Squares of spin sums for a Heisenberg magnet on a bow tie

Site i has spin sᵢ and spin vector Sᵢ (ħ = 1). Enclose the lowest eigenvalue E₀ of
  (a) H = 2S₁·S₂ + 3S₁·S₃ + 3S₂·S₃ + 3S₃·S₄ + 3S₃·S₅ + S₄·S₅, with all spins 1
  (b) H = S₁·S₂ + S₁·S₃ + S₂·S₃ + S₃·S₄ + S₃·S₅ + S₄·S₅, with spin 5/2 on sites 1, 2, 4 and 5; 2 on site 3

Bounds are rounded outwards (lower ones down, upper ones up). Percentages come from the rounded numbers as printed, and those for product states are rounded up.

(a) Each Sᵢ² is a number, so any diagonal may be added to the matrix of couplings. The diagonal (2, 2, 21/2, 2, 2) makes it positive semidefinite:
  2H + 2S₁² + 2S₂² + (21/2)S₃² + 2S₄² + 2S₅² = (1/2)(2S₁ + 2S₂ + 3S₃)² + (3/2)(2S₃ + S₄ + S₅)² + (1/2)(S₄ − S₅)².
So E₀ ≥ −[2·2 + 2·2 + (21/2)·2 + 2·2 + 2·2]/2 = −37/2 = −18.5. Not every square can vanish:
  (2S₁ + 2S₂ + 3S₃)² ≥ 2. With A = S₁ + S₂ and B = S₃ it equals 6(A + B)² − 2A² + 3B², which is least when A + B, A and B have the spins 0, 1 and 1.
  (2S₃ + S₄ + S₅)² ≥ 2. With A = S₃ and B = S₄ + S₅ it equals 2(A + B)² + 2A² − B², which is least when the spins are 0, 1 and 1.
  (S₄ − S₅)² ≥ 2. With A = S₄ and B = S₅ it equals −(A + B)² + 2A² + 2B², which is least when the spins are 2, 1 and 1.
This adds [(1/2)·2 + (3/2)·2 + (1/2)·2]/2, and E₀ ≥ −16.

For an upper bound, take coherent spins in a plane, with sites 1 to 5 at 0°, 300°, 150°, 330°, 330°. Each bond gives its coupling times sᵢsⱼ times a cosine. Leaving out any zeros, ⟨H⟩ = 2·(1/2) + 3·(−√3/2) + 3·(−√3/2) + 3·(−1) + 3·(−1) + 1 = −4 − 3√3 ≤ −9.1961. For classical vectors of lengths sᵢ the same identity gives H ≥ −37/4, so no product state is more than 0.6% deeper.

To do better, take the state with
  S₄ + S₅ (spin 2) and S₃ coupled to spin 1 up, with scalar product −3 and ⟨S₃ᶻ⟩ = −1/2, ⟨S₄ᶻ⟩ = ⟨S₅ᶻ⟩ = 3/4
  the singlet S₁·S₂ = −2
In a group of sites at its largest spin p, Sᵢ acts as sᵢ/p times the group's spin, and an inner bond gives sᵢsⱼ. The moments follow from a rule: if spins p and q are coupled to total spin S with Sᶻ = S, the first has the mean z component [S(S+1) + p(p+1) − q(q+1)]/(2S + 2). A bond between separate factors of the state gives ⟨Sᵢᶻ⟩⟨Sⱼᶻ⟩. This gives ⟨H⟩ = 2·(−2) + 3·(−3/2) + 3·(−3/2) + 1 = −12.

Hence −16 ≤ E₀ ≤ −12, a gap of 33% of the trial energy's depth below the spectrum's mean (at 0). Numerically (uncertified) E₀ ≈ −13.0000, so the lower bound has 75% of the slack.

(b) The diagonal (1, 1, 2, 1, 1) makes the couplings positive semidefinite:
  2H + S₁² + S₂² + 2S₃² + S₄² + S₅² = (S₁ + S₂ + S₃)² + (S₃ + S₄ + S₅)².
So E₀ ≥ −[35/4 + 35/4 + 2·6 + 35/4 + 35/4]/2 = −47/2 = −23.5.

For an upper bound, take coherent spins in a plane, with sites 1 to 5 at 0°, 240°, 120°, 240°, 0°. Then ⟨H⟩ = (25/4)·(−1/2) + 5·(−1/2) + 5·(−1/2) + 5·(−1/2) + 5·(−1/2) + (25/4)·(−1/2) = −65/4 = −16.25. For classical vectors the same identity gives H ≥ −33/2, so no product state is more than 1.6% deeper.

To do better, take the state with
  the singlets S₁·S₂ = S₄·S₅ = −35/4
  S₃ᶻ = 2
This gives ⟨H⟩ = −35/4 − 35/4 = −35/2 = −17.5.

Hence −23.5 ≤ E₀ ≤ −17.5, a gap of 34% of the trial energy's depth below the spectrum's mean (at 0). Numerically E₀ ≈ −21.5000, so the upper bound has 67% of the slack.